Rydberg blockade on a 23-site patch of the honeycomb lattice, at detuning Δ = 0

23 atoms sit on a triangular grid of spacing 1 (dots are empty):
   .   .   .   1   .   .   .
 .   .   2   3   .   4   .
   5   6   .   7   8   .   9
10   .  11  12   .  13  14
  15  16   .  17  18   .  19
 .   .  20  21   .  22   .
   .   .   .  23   .   .   .
A radius of 1.9 blockades 71 pairs. No such pair may be doubly excited. In units of half the Rabi frequency, H = −Σ σˣᵢ − Δk on the allowed configurations, where k counts excited atoms and Δ = 0. Bound the lowest energy E₀.

Bounds, including those on Hψ/ψ, ⟨k⟩ and the cliques' levels, are rounded outwards (lower ones down, upper ones up). Widths come from the printed bounds.

Keeping the blockade only inside the cliques {1,2,3,7}, {4,8}, {5,6,10}, {9,13,14,19}, {11,15,16,20}, {12,17,18,21}, {22,23} enlarges the space, which can only lower the energy. Each clique is then a superatom whose drive grows as √size, with lowest level −√4 = −2, −√3 > −1.733 and −√2 > −1.415, so E₀ ≥ −4×2 − 1.733 − 2×1.415 = −12.563.

Off-diagonal elements are ≤ 0, so E₀ ≥ min Hψ/ψ for any ψ > 0 (Barta). The N(k) configurations with k excitations leave at most F(k) atoms free to be excited. Take ψ = 0.55ᵏ. Then Hψ/ψ (last column) is lowest for an excited set that leaves the most free:
k | N | such a set | its free atoms | F | −k/0.55 − 0.55F ≥
0 | 1 | {} | {1…23} | 23 | −12.65
1 | 23 | {1} | {5,6,8…23} | 18 | −11.72
2 | 182 | {1,9} | {5,6,8,10,11,12,15,16,17,18,20,21,22,23} | 14 | −11.34
3 | 619 | {1,8,9} | {5,6,10,11,15,16,17,20,21,22,23} | 11 | −11.51
4 | 925 | {1,8,9,22} | {5,6,10,11,15,16,20,21} | 8 | −11.68
5 | 556 | {1,8,9,21,22} | {5,6,10,11,15} | 5 | −11.85
6 | 112 | {1,6,8,9,15,21} | {22} | 1 | −11.46
7 | 6 | {1,6,8,9,15,21,22} | {} | 0 | −12.73
So this ψ gives E₀ ≥ −12.73. From above, ψ = 0.45ᵏ weights the rows by N×0.2025ᵏ, mostly k = 0 (5.0%), k = 1 (23.3%), k = 2 (37.3%), k = 3 (25.7%) and k = 4 (7.8%). The unrounded weights give ⟨k⟩ ≥ 2.109, so E₀ ≤ −(2/0.45)⟨k⟩ ≤ −9.37.

Now let ψ be any function of k. Barta gives E₀ ≥ −11.59 if every ratio r(k) = ψ(k+1)/ψ(k) has F(k)r(k) ≤ 11.59 − k/r(k−1). Rounding each down:
  r(0) = 11.59/23 → 0.5039
  r(1) = (11.59 − 1/0.5039)/18 → 0.5336
  r(2) = (11.59 − 2/0.5336)/14 → 0.5601
  r(3) = (11.59 − 3/0.5601)/11 → 0.5667
  r(4) = (11.59 − 4/0.5667)/8 → 0.5664
  r(5) = (11.59 − 5/0.5664)/5 → 0.5524
  r(6) = (11.59 − 6/0.5524)/1 → 0.7283
and finally 11.59 − 7/0.7283 ≈ 2.0 ≥ 0. This is a tridiagonal eigenproblem with squared off-diagonals (k+1)F(k) = 23, 36, 42, 44, 40, 30, 7. Rayleigh's upper bound replaces F(k) by its mean (k+1)N(k+1)/N(k), giving 23, 2²×182/23 ≈ 31.7, 3²×619/182 ≈ 30.6, 4²×925/619 ≈ 23.9, 5²×556/925 ≈ 15.0, 6²×112/556 ≈ 7.25, 7²×6/112 ≈ 2.63.

Or each excited atom brings its own factor:
atoms | neighbours | factor | true occupation ≈
1, 23 | 1: {2,3,4,7} | 0.6 | 0.16
9, 19 | 9: {4,13,14,19} | 0.58 | 0.14
10 | 10: {5,6,15,16} | 0.65 | 0.16
4, 22 | 4: {1,7,8,9,13} | 0.72 | 0.15
5, 15 | 5: {2,6,10,11,15} | 0.54 | 0.11
14 | 14: {8,9,13,18,19} | 0.53 | 0.11
2, 20 | 2: {1,3,5,6,7,11} | 0.5 | 0.09
3, 21 | 3: {1,2,6,7,8,12} | 0.54 | 0.10
6, 16 | 6: {2,3,5,10,11,12,16} | 0.52 | 0.07
8, 18 | 8: {3,4,7,12,13,14,18} | 0.58 | 0.10
7, 17 | 7: {1,2,3,4,8,11,12,13,17} | 0.31 | 0.04
11 | 11: {2,5,6,7,12,15,16,17,20} | 0.44 | 0.06
12 | 12: {3,6,7,8,11,16,17,18,21} | 0.52 | 0.06
13 | 13: {4,7,8,9,14,17,18,19,22} | 0.21 | 0.02
Of the 2424 configurations, none is worse than the first of these three:
  {3,10,11,13,21} excited, none free: −2/0.54 − 1/0.65 − 1/0.44 − 1/0.21 ≥ −12.277
  {2,10,12,13,20} excited, none free: −2/0.5 − 1/0.65 − 1/0.52 − 1/0.21 ≥ −12.224
  {1,5,12,13,20} excited, none free: −1/0.6 − 1/0.54 − 1/0.52 − 1/0.21 − 1/0.5 ≥ −12.204
So E₀ ≥ −12.277, against −12.73 with one factor.

Barta's and Rayleigh's bounds, each optimized separately, with parameters counted after symmetry and widths relative to the 9.5879 that driving provably gains:
  ψ(k), from the two tridiagonal eigenvalues (7 parameters): [−11.5856, −9.4098], 23%
  a factor per excited atom (14 parameters, 0.2 s): [−12.1339, −9.5190], 27%
  × a function of k (20 parameters, 0.2 s): [−10.8922, −9.5373], 14%
  × a factor per free atom (34 parameters, 0.9 s): [−9.8296, −9.5845], 2.6%
  × pair factors at distance 2 in the blockade graph (82 parameters, 5 s): [−9.7108, −9.5859], 1.3%
  eigenvector (all 2424 configurations): [−9.5880, −9.5879]

Eigenvectors also give E₀ ≥ −9.027 at Δ = −0.25 and −10.2028 at 0.25. By concavity in Δ, the ground state's ⟨k⟩ lies between 4(9.5879 − 9.027) = 2.2436 and 4(10.2028 − 9.5879) = 2.4596.